Pairing of 9 active electrons in shells of a circular disc: quasi-spin bounds

Above nine frozen levels, the model keeps five levels at ε = 0, 1.8, 2.2, 2.6, 4.5 (in model units), with room for 2, 2, 2, 2, 2 time-reversed pairs. Of the 9 electrons, one in level 5 stays unpaired (seniority 1), and its fixed energy 4.5 is left out. With p_j pairs in level j, and S₊ = Σ S_j₊ creating a pair in any state,
H = 3.6 p₂ + 4.4 p₃ + 5.2 p₄ + 9 p₅ − G S₊S₋, G = 0.8.
Bound the lowest energy E in this sector.

Bounds are rounded outwards (lower ones down, upper ones up), and the terms that go into them to the safe side. Gaps come from the printed numbers, unless stated otherwise.

Blocking leaves Ω = 2, 2, 2, 2, 1 places for 4 pairs. The levels are quasi-spins 1, 1, 1, 1, 1/2, with S_j₊S_j₋ = p_j(Ω_j − p_j + 1). The Fermi sea p = (2, 2, 0, 0, 0) gives E ≤ 7.2 − 0.8·(2·1 + 2·1) = 4. The total quasi-spin is ≤ 9/2, so its Casimir gives S₊S₋ ≤ 4·6 = 24 and E ≥ 7.2 − 0.8·24 = −12. The state φ that attains 24 fills each level to 4/9, and has energy (4/9)·35.4 − 19.2 ≤ −3.46.

Cauchy–Schwarz. With weights w = 0.23, 0.24, 0.24, 0.22, 0.07 of sum 1, S₊S₋ ≤ Σ S_j₊S_j₋/w_j, so H ≥ Σ f_j(p_j) with convex f_j:
f₁ = −(0.8/0.23) p(3 − p), increments −6.96, 0
f₂ = 3.6 p − (0.8/0.24) p(3 − p), increments −3.07, 3.60
f₃ = 4.4 p − (0.8/0.24) p(3 − p), increments −2.27, 4.40
f₄ = 5.2 p − (0.8/0.22) p(3 − p), increments −2.07, 5.20
f₅ = 9 p − (0.8/0.07) p(2 − p), increments −2.43
The 4 smallest increments end at −2.27 (next: −2.07) and give p = (1, 1, 1, 0, 1), so E ≥ −6.957 − 3.067 − 2.267 + 0 − 2.429 ≥ −14.72.

Pair vibrations (RPA). Close the lowest level, with two pairs and energy 0. Let b = S_j₋/√Ω_j above and S_j₊/√Ω_j below. Then b†b is at most the number of excitations and [b, b†] ≤ 1, so Bogoliubov's sum of squares for true bosons, if stable, still bounds H from below. Give the bosons the coupling 0.22, and bound the other 0.58 of G by the Casimir. The modes solve
2/z + 2/(3.6 − z) + 2/(4.4 − z) + 2/(5.2 − z) + 1/(9 − z) = 1/0.22.
At z = 2.49 the left side is at most 0.8033 + 1.8019 + 1.0472 + 0.7381 + 0.1537 < 1/0.22, so this chemical potential is stable, and the root below that is ≤ 0.732. Its shift from the closed level gives the zero-point energy, and the two extra pairs count at the chemical potential, so E ≥ 0 + 2·2.49 − (0.732 − 0) − 0.58·24 ≥ −9.68.

Two-level pieces. Write H as a sum of four pieces, each with one step of the spectrum and a share of G, so that E is at least the sum of their minima. With q pairs above level k, a piece is tridiagonal in q, for two quasi-spins that Perron–Frobenius makes maximal.
k | piece | quasi-spins | q | lowest ≥
1 | 3.6 q − 0.44 S₊S₋ | 1, 7/2 | 2 to 4 | −0.730
2 | 0.8 q − 0.128 S₊S₋ | 2, 5/2 | 0 to 4 | −1.643
3 | 0.8 q − 0.104 S₊S₋ | 3, 3/2 | 0 to 3 | −1.779
4 | 3.8 q − 0.128 S₊S₋ | 4, 1/2 | 0 to 1 | −2.642
Piece 1 has diagonal (1.04, 3.32, 7.36) and off-diagonal −0.44·(√30, √32). Shifted by 0.730, its pivots are 1.77, 0.769, 0.030 > 0.
Piece 3 has diagonal (−1.248, −0.76, 0.144, 1.464) and off-diagonal −0.104·(6, √48, √30). Shifted by 1.779, its pivots are 0.531, 0.286, 0.106, 0.18 > 0.
Piece 4 has diagonal (−2.56, 1.368) and off-diagonal −0.128·(√20). Shifted by 2.642, its pivots are 0.0820, 0.014 > 0.
Summing all four, E ≥ −6.80.

Barta. No off-diagonal element of H is positive, so E is at least the least local energy Hψ/ψ of any ψ > 0. With the amplitude Π x_j^p_j on each placement of the 4 pairs, Hψ/ψ = Σ 2ε_j p_j − G[4 + (Σ p_j/x_j)(Σ (Ω_j − p_j) x_j)]. For x = 1, 0.641, 0.56, 0.496, 0.349, the five lowest of the 35 fillings p and the highest are
(2, 0, 2, 0, 0): 8.8 − 0.8·(4 + 5.5715·2.623) ≥ −6.092
(0, 0, 1, 2, 1): 23.8 − 0.8·(4 + 8.683302·3.842) ≥ −6.089
(0, 0, 2, 2, 0): 19.2 − 0.8·(4 + 7.6037·3.631) ≥ −6.088
(2, 2, 0, 0, 0): 7.2 − 0.8·(4 + 5.1202·2.461) ≥ −6.081
(2, 0, 0, 2, 0): 10.4 − 0.8·(4 + 6.0323·2.751) ≥ −6.076
(1, 2, 0, 0, 1): 16.2 − 0.8·(4 + 6.985455·3.112) ≥ −4.391
So E ≥ −6.092.

The projected BCS state (S₁₊ + 0.6 S₂₊ + 0.54 S₃₊ + 0.48 S₄₊ + 0.3 S₅₊)⁴|blocked⟩/4! has a squared norm of about 2.83, the t⁴ coefficient of (1 + t)² (1 + 0.36 t)² (1 + 0.2916 t)² (1 + 0.2304 t)² (1 + 0.09 t). It has ⟨p⟩ ≈ 1.46, 0.916, 0.798, 0.674, 0.154 and, from unrounded values, Σ 2ε_j⟨p_j⟩ ≤ 11.70077 and ⟨S₊S₋⟩ ≥ 21.65735, so E ≤ 11.70077 − 0.8·21.65735 ≤ −5.6251. Barta's least and greatest local energies Hψ/ψ for a converged ψ > 0 (35 components, 10 ms) give −5.6295 ≤ E ≤ −5.6294, with ⟨p⟩ ≈ 1.46, 0.924, 0.789, 0.669, 0.157. That upper bound is a gain of 9.6294 on the sea, of which this projected state misses 0.045%.

The column G = 0.8 gives the gap from each lower bound above to −5.6294, as a share of that gain. The other two use their own gains, and retuned, unrounded bounds.
method | G = 0.2 | G = 0.8 | G = 3.2 | time
Casimir | 395% | 66% | 14% | <1 ms
Cauchy–Schwarz | 258% | 94% | 69% | 50 ms
bosons | 108% | 42% | 10% | 0.1 s
two-level pieces | 103% | 12% | 0.79% | 50 ms
Barta | 39% | 4.8% | 0.29% | 30 ms